Intermediate Hamiltonians for a double Gaussian well in two dimensions

In the continuum in two dimensions, H = −∇² + V(r) (ħ = 1, mass ½), with V(r) = −50e^(−r²) + 20e^(−4r²). Bound the lowest level E with m = 0 and with |m| = 1, by splitting off a solvable Coulomb Hamiltonian H₀ and projecting the rest on N functions. Errors, in brackets, are relative to the binding energy.

Bounds are rounded outwards (lower ones down, upper ones up), and the Sturmians' κ and Z in the safe direction. Errors come from the printed numbers.

Write H = H₀ + W with W > 0. By Cauchy–Schwarz, W ≥ Σ|i⟩(B⁻¹)ᵢⱼ⟨j| for any N functions, where Bᵢⱼ = ⟨i|1/W|j⟩. Bazley takes H₀'s lowest eigenstates, so the levels are bounded below by those of an N×N matrix, but capped at the first level of H₀ that is left out. Ritz's upper bound uses ⟨i|W|j⟩ in place of B⁻¹. Integrals and eigenvalues are enclosed in interval arithmetic, and errors are measured from the middle of a validated node count's interval. The tables give that matrix's lowest eigenvalue, the cap, and the resulting bounds.

For m = 0, −26.108529 < E < −26.108528, and the next level is between −10.35 and −10.34. The base potential −21/r leaves W = 21/r − 50e^(−r²) + 20e^(−4r²). H₀'s levels begin −441, −49 and −17.64, and its first two reduced radial functions are √r e^(−21r) and (1 − 14r)√r e^(−7r). In the first, ⟨1/W⟩ ≈ 0.00254107, whose inverse 393.535 replaces ⟨W⟩ ≈ 851.903. For N = 2, with normalized functions, B ≈ [[0.00254107, −0.00109389], [−0.00109389, 0.0577935]] and B⁻¹ ≈ [[396.768, 7.50985], [7.50985, 17.4451]].
N | matrix's lowest | cap | lower | Ritz | lower, next level
1 | −47.46 | −49 | −49.0 (88%) | 411 (1670%) | −49.0 (374%)
2 | −47.72 | −17.64 | −47.8 (83%) | −19.9 (24%) | −28.1 (172%)
3 | −47.68 | −9 | −47.7 (83%) | −24.0 (8.1%) | −23.1 (123%)
4 | −47.67 | −49/9 | −47.7 (83%) | −24.5 (6.2%) | −21.9 (112%)
6 | −47.66 | −441/169 | −47.7 (83%) | −24.7 (5.4%) | −21.2 (105%)
The cap sets the lower bound on E at N = 1.

Bound Coulomb states are not complete, but the Sturmians Sₙ, which are √r e^(−κr) times Laguerre polynomials orthonormal in the weight 1/r, are. With a base −Z/r, they make H₀ + κ² diagonal, with entries 2κ(n + 0.5) − Z for n = 0, 1, …. Projecting W on Sₙ/r then proves E ≥ −κ² if that diagonal plus B⁻¹ is positive, and no omitted entry is negative. Any Z ≥ 20 keeps W positive, and Z is taken about as large as the omitted entries allow. The Ritz column uses its own κ, at which −κ² is its result. For N = 1, κ = 7 and Z = 21 give the entries −14 and 0, and B⁻¹ ≈ 18.3889 lifts the first to 4.4. For N = 2, κ = 5.127 and Z = 25.6 give the entries −20.473, −10.219 and 0.035. Then B ≈ [[0.04551087, −0.009426626], [−0.009426626, 0.07115199]], and the sum [[2.11976, 2.99322], [2.99322, 4.23198]] has determinant 0.011.
N | κ | Z | lower | Sturmian Ritz | time
1 | 7 | 21 | −49.0 (88%) | −15.3 (41%) | 90 ms
2 | 5.127 | 25.6 | −26.29 (0.70%) | −24.1 (7.7%) | 0.3 s
3 | 5.1147 | 35 | −26.161 (0.20%) | −26.020 (0.34%) | 0.4 s
4 | 5.11035 | 45 | −26.1157 (0.027%) | −26.020 (0.34%) | 0.7 s
6 | 5.109695 | 66 | −26.10899 (0.0018%) | −26.1038 (0.018%) | 1.1 s
From below, two Sturmians beat the best result with six bound states.

For |m| = 1, −19.022220 < E < −19.022219, and the next level is between −4.150 and −4.149. With the base −21/r, H₀'s levels begin −49, −17.64 and −9, and its first two reduced radial functions are r^(3/2) e^(−7r) and (1 − 14r/5)r^(3/2) e^(−21r/5). In the first, ⟨1/W⟩ ≈ 0.0424543, whose inverse 23.5547 replaces ⟨W⟩ ≈ 66.8338. For N = 2, with normalized functions, B ≈ [[0.04245429, −0.06250210], [−0.06250210, 0.3353115]] and B⁻¹ ≈ [[32.4634, 6.05119], [6.05119, 4.11024]].
N | matrix's lowest | cap | lower | Ritz | lower, next level
1 | −25.45 | −17.64 | −25.5 (34%) | 17.9 (194%) | −17.7 (327%)
2 | −21.27 | −9 | −21.3 (12%) | −18.13 (4.7%) | −9.00 (117%)
3 | −20.34 | −49/9 | −20.4 (7.2%) | −18.61 (2.2%) | −8.82 (113%)
4 | −20.02 | −441/121 | −20.1 (5.7%) | −18.74 (1.5%) | −8.71 (110%)
6 | −19.801 | −1.96 | −19.81 (4.1%) | −18.81 (1.1%) | −8.56 (106%)

The deeper base −65/r, tuned for N = 6, has the levels −4225/9, −169 and −4225/49. In its lowest state, ⟨1/W⟩ ≈ 0.00150267, whose inverse 665.482 replaces ⟨W⟩ ≈ 908.600. For N = 2, with normalized functions, B ≈ [[0.00150267, −0.000606755], [−0.000606755, 0.00506485]] and B⁻¹ ≈ [[699.309, 83.7753], [83.7753, 207.475]].
N | matrix's lowest | cap | lower | Ritz | lower, next level
1 | 196.0 | −169 | −169 (788%) | 440 (2410%) | −169 (3970%)
2 | 6.99 | −4225/49 | −86.3 (354%) | 20.4 (207%) | −86.3 (1980%)
3 | −17.26 | −4225/81 | −52.2 (174%) | −15.4 (19%) | −52.2 (1160%)
4 | −19.02221699 | −4225/121 | −35.0 (84%) | −18.977 (0.24%) | −35.0 (743%)
6 | −19.02842 | −169/9 | −19.0285 (0.033%) | −19.009 (0.069%) | −18.8 (353%)
The cap sets the lower bound on E at N = 1, 2, 3 and 4.

With Sturmians, the entries are 2κ(n + 1.5) − Z. For N = 1, κ = 4.452 and Z = 22.2 give the entries −8.844 and 0.06, and B⁻¹ ≈ 8.84533 lifts the first to 0.0013. For N = 2, κ = 4.384 and Z = 30.6 give the entries −17.448, −8.68 and 0.088. Then B ≈ [[0.05297236, −0.01471637], [−0.01471637, 0.06523938]], and the sum [[2.69189, 4.54305], [4.54305, 7.67296]] has determinant 0.015.
N | κ | Z | lower | Sturmian Ritz | time
1 | 4.452 | 22.2 | −19.83 (4.2%) | −14.4 (24%) | 0.1 s
2 | 4.384 | 30.6 | −19.22 (1.0%) | −18.69 (1.7%) | 0.3 s
3 | 4.3648 | 39 | −19.052 (0.16%) | −18.70 (1.7%) | 0.5 s
4 | 4.3626 | 47 | −19.033 (0.057%) | −18.974 (0.25%) | 0.8 s
6 | 4.361526 | 65 | −19.02291 (0.0036%) | −19.010 (0.064%) | 1.2 s
From below, six Sturmians beat the best result with six bound states.